Laser alignment of 2-chloro-5-methylfuran at 2 GW/cm²

Treat 2-chloro-5-methylfuran (SMILES Cc1ccc(Cl)o1) as a rigid rotor with polarizabilities 15.15, 11.42 and 7.57 Å³ along its principal axes of inertia a, b and c (B3LYP/def2-SVPD), in a linearly polarized, nonresonant laser. With no angular momentum about the polarization, a state is a function of the polarization's direction n = (x, y, z) in that frame. In GHz, with L = −i n×∇ on the unit sphere, rounded rotational constants, a coupling of 0.3163 per Å³·GW/cm² and an isotropic shift dropped,

H = 5.9 L_x² + 1.4 L_y² + 1.14 L_z² − 4.8x² − 2.44y².

Ignoring nuclear spin, bound the ground level E, the distance δ to the lowest level that is odd under n → −n, and the alignment ⟨x²⟩. All claims are about this model, not about experiment.

Bounds, including derived ones, are rounded outwards (lower ones down, upper ones up). Percentages come from the printed numbers.

Write X = x², Y = y² and Z = z², so that X + Y + Z = 1. Since ‖(iL_x − w·yz)ψ‖² ≥ 0, L_x² ≥ w(Z − Y) − w²YZ for any real w, and cyclically for the other axes. The choices w = (−0.147, 1, −0.855) give

5.9 L_x² ≥ −0.8673(Z − Y) − 0.1274931YZ,
1.4 L_y² ≥ 1.4(X − Z) − 1.4ZX,
1.14 L_z² ≥ −0.9747(Y − X) − 0.8333685XY,

so H ≥ U ≈ −2.4253X − 2.5474Y − 2.2673Z − 0.1275YZ − 1.4ZX − 0.8334XY. A quadratic on a triangle is lowest at a corner, or at a stationary point of an edge or of the inside. The corners give −2.4253, −2.5474 and −2.2673, and the stationary points −2.7008 at (0.556, 0, 0.444), −2.6992 at (0.427, 0.573, 0) and −2.7035 at (0.493, 0.258, 0.25). Hence E ≥ −2.704, where the potential alone gives −4.8.

The table shows what each square is worth, with the other w's optimized again. If the w's add to zero, U is the local energy of the exponential of a quadratic form, as in Barta's method. Slack is the distance to the best upper bound below, −2.58378196, relative to the zero-point energy 2.22.

choice | bound | slack
all three free | −2.704 | 5.4%
sum zero: (−0.147, 1, −0.853) | −2.704 | 5.4%
without 5.9 L_x² | −2.840 | 12%
without 1.4 L_y² | −3.085 | 23%
without 1.14 L_z² | −2.997 | 19%

Here the third free parameter gains almost nothing over Barta's form.

From above, a constant has energy −7.24/3, so E ≤ −2.413, too high by 7.7% of the zero-point energy. To converge, keep the spherical harmonics of one parity up to degree J (Ritz's upper bound), and among the rest replace the potential by −4.8. That lowers H and leaves only degree J + 2 coupled, while higher degrees lie above 1.14(J + 4)(J + 5) − 4.8.

J (even, odd) | E | odd level | δ | time
0, 1 | [−2.64, −2.41] | [−0.910, −0.827] | [1.50, 1.82] | 10 ms
2, 3 | [−2.58385, −2.58298] | [−0.89829, −0.89814] | [1.6846, 1.6858] | 10 ms
4, 5 | [−2.58378253, −2.58378196] | [−0.898273718, −0.898273669] | [1.68550, 1.68551] | 10 ms

This passes the three squares at J = 0. Without the laser δ would be 2.54, so it is now 0.66 of that. E is concave in the coefficient 4.8 of −x², with slope −⟨x²⟩. It is at least −2.562593 at 4.75 and −2.605043 at 4.85, and at most −2.583781 midway. So (−2.562593 + 2.583781)/0.05 ≤ ⟨x²⟩ ≤ (−2.583781 + 2.605043)/0.05, and the a axis of 2-chloro-5-methylfuran has 0.4237 ≤ ⟨x²⟩ ≤ 0.4253. The last Ritz state has means (0.424, 0.296, 0.279) for (X, Y, Z), uncertified.

Gaps and ratios use the printed bounds unless stated. Intermediate decimals and uncertified values are each rounded from full precision.